Extended Bose–Hubbard model on the ABAB chain at filling 1

Each site of the infinite ABAB chain (sites of two types alternate) holds any number of bosons, n = b†b. An A site (1/2 of all) has 2 neighbours, and a B site has 2 neighbours.
H = −Σ_⟨ij⟩ K_ij + (3/2) Σ_⟨ij⟩ n_i n_j + Σ u_i, with K_ij = b_i†b_j + h.c. and u = (5/2)n(n − 1), to which B sites add 4n.
Bound e, the lowest energy per site at mean density ⟨n⟩ = 1.

Bounds and percentage ranges are rounded outwards (lower ends down, upper ends up). Gaps and other percentages come from the printed numbers.

Anderson's bound writes H as a sum of overlapping cluster Hamiltonians h, each at least its lowest level. A chemical potential handles the density: replacing u by v = u − 4n shifts e by −4. Each h conserves N = Σ n, so small N can be diagonalized (levels at or near the minimum are rounded down, to certified floors). For the tail of large N, h is bounded by a sum of one-site floors, since ±K_ij ≤ n_i + n_j, and n_i n_j ≥ 0.
A bond, from A to B, has h = −K₁₂ + (3/2)n₁n₂ + ½v₁ + ½v₂. On |0, 2⟩, |1, 1⟩, |2, 0⟩ it is [5/2, −√2, 0; −√2, −1/2, −√2; 0, −√2, −3/2]. For N = 0…4 the lowest levels are 0, −2.414, −2.6414, −0.811, 3.033. For whole n the floor is 1.25n² − 4.25n ≥ 2n − 7.5 on A and 1.25n² − 2.25n ≥ 2n − 3.5 on B, so h ≥ 2N − 11, which is at least −1 from N = 5 on. So e ≥ 4 − 2.6414 ≥ 1.358.

For the star of bonds around a B site, let h be u − 5.5n at the centre, plus the mean of u − 5.5n − 2K + 3n n_centre over its 2 neighbours. For N = 0…8 the lowest levels are 0, −3.671, −6.309, −7.4197, −7.4191, −5.981, −3.403, 0.572, 5.701. For whole n the floor is 2.5n² − 6n ≥ 4n − 10 on the centre and 1.25n² − 5n ≥ 4n − 16 on each of 2 tips, so h ≥ 4N − 42, which is at least −6 from N = 9 on. The stars add up to H with u replaced by u − 5.5n, so e ≥ 5.5 + 1/2 × (−7.4197) ≥ 1.790.

Trial states bound e from above. The best Gutzwiller product of one-site states that was found has probabilities P(0), P(1), … ≈ 0.007, 0.350, 0.586, 0.056, 0.001, <0.001, … with |⟨b⟩| = 1.02 on A, and 0.711, 0.271, 0.018, <0.001, … with |⟨b⟩| = 0.54 on B. From its unrounded amplitudes, on-site energy 2.5582, neighbours' interaction 0.7793 and hopping −1.102 give e ≤ 2.236. Products of clusters of 2 sites, holding 1/2 of the bonds, give 2.104. Matrix-product states of bond dimension 2, 4, 8 and 12 give 1.955, 1.908, 1.899 and 1.899.

In the table, a cluster's bonds first have equal weights within a class, each with its share of its ends. Then each u, n, K_ij and n_i n_j gets its own weight. The chemical potential is optimized for every entry. Sectors up to the listed N are certified one by one, on symmetric states, which hold the lowest level by Perron–Frobenius. An asterisk means that the tail's floor is reached, so a higher N could do better. Gaps from the reweighted bounds to 1.899 are relative to T = 1.19, the size of the hopping energy in the matrix-product state.
clusters | sites | N ≤ | states in the largest sector | e ≥ (equal) | e ≥ (reweighted) | gap | seconds
bonds | 2 | 24 | 25 | 1.358 | 1.358 | 45% | 0.1
stars | 3, 3 | 10 | 36 | 1.728 | 1.790 | 9.2% | 0.5
4 consecutive sites | 4 | 13 | 560 | 1.750 | 1.806 | 7.8% | 0.9
5 consecutive sites | 5, 5 | 16 | 2445 | 1.802 | 1.860 | 3.3% | 3
6 consecutive sites | 6 | 23 | 98280 | 1.813 | 1.822* | 6.5% | 170
7 consecutive sites | 7, 7 | 17 | 50556 | 1.775* | 1.842* | 4.8% | 23

Once averaged over the lattice's symmetries, a state has the same ⟨n⟩, ⟨u⟩ and ⟨K⟩ throughout each class, and reweighting exploits that. The optimum of the equally weighted 5 consecutive sites has these uncertified averages (leaving out a cluster whose bonds' best weights are nearly 0, where any missing share lies):
part | averages | its best share of the class's u or K
α: 2 A sites of degree 1 | ⟨n⟩ = 1.75, ⟨u⟩ = 3.90 | 0.25
β: 2 B sites of degree 2 | ⟨n⟩ = 0.39, ⟨u⟩ = 1.75 | 0.99
γ: 1 A site of degree 2 | ⟨n⟩ = 1.72, ⟨u⟩ = 3.84 | 0.74
2 bonds α–β | ⟨K⟩ = 1.49 | 0.36
2 bonds β–γ | ⟨K⟩ = 1.32 | 0.63
After reweighting, ⟨u⟩ = 3.47 on A sites, ⟨u⟩ = 1.51 on B sites and ⟨K⟩ = 1.29 on bonds. Leaving the weights of n, of u or of the bonds unoptimized gives 1.850, 1.848 or 1.833. With all weights free, also making equivalent sites agree on every P(n) up to n = 4 adds nothing visible. Thus 1.860 ≤ e ≤ 1.899, and the Gutzwiller bound is too high by 28% to 32% of T.

With the hopping scaled by s, using reweighted 5 consecutive sites:
s | e ≥ | Gutzwiller e ≤ | its largest |⟨b⟩|
1/4 | 2.463 | 2.501 | 0
1/2 | 2.351 | 2.501 | 0
3/4 | 2.149 | 2.461 | 0.83
5/4 | 1.513 | 1.932 | 1.05
3/2 | 1.132 | 1.589 | 1.07
2 | 0.306 | 0.827 | 1.08
As e is concave in s, the true hopping energy at s = 1 is at least (1.132 − 1.899)/0.5 = −1.534 and at most (1.899 − 2.149)/0.25 = −1.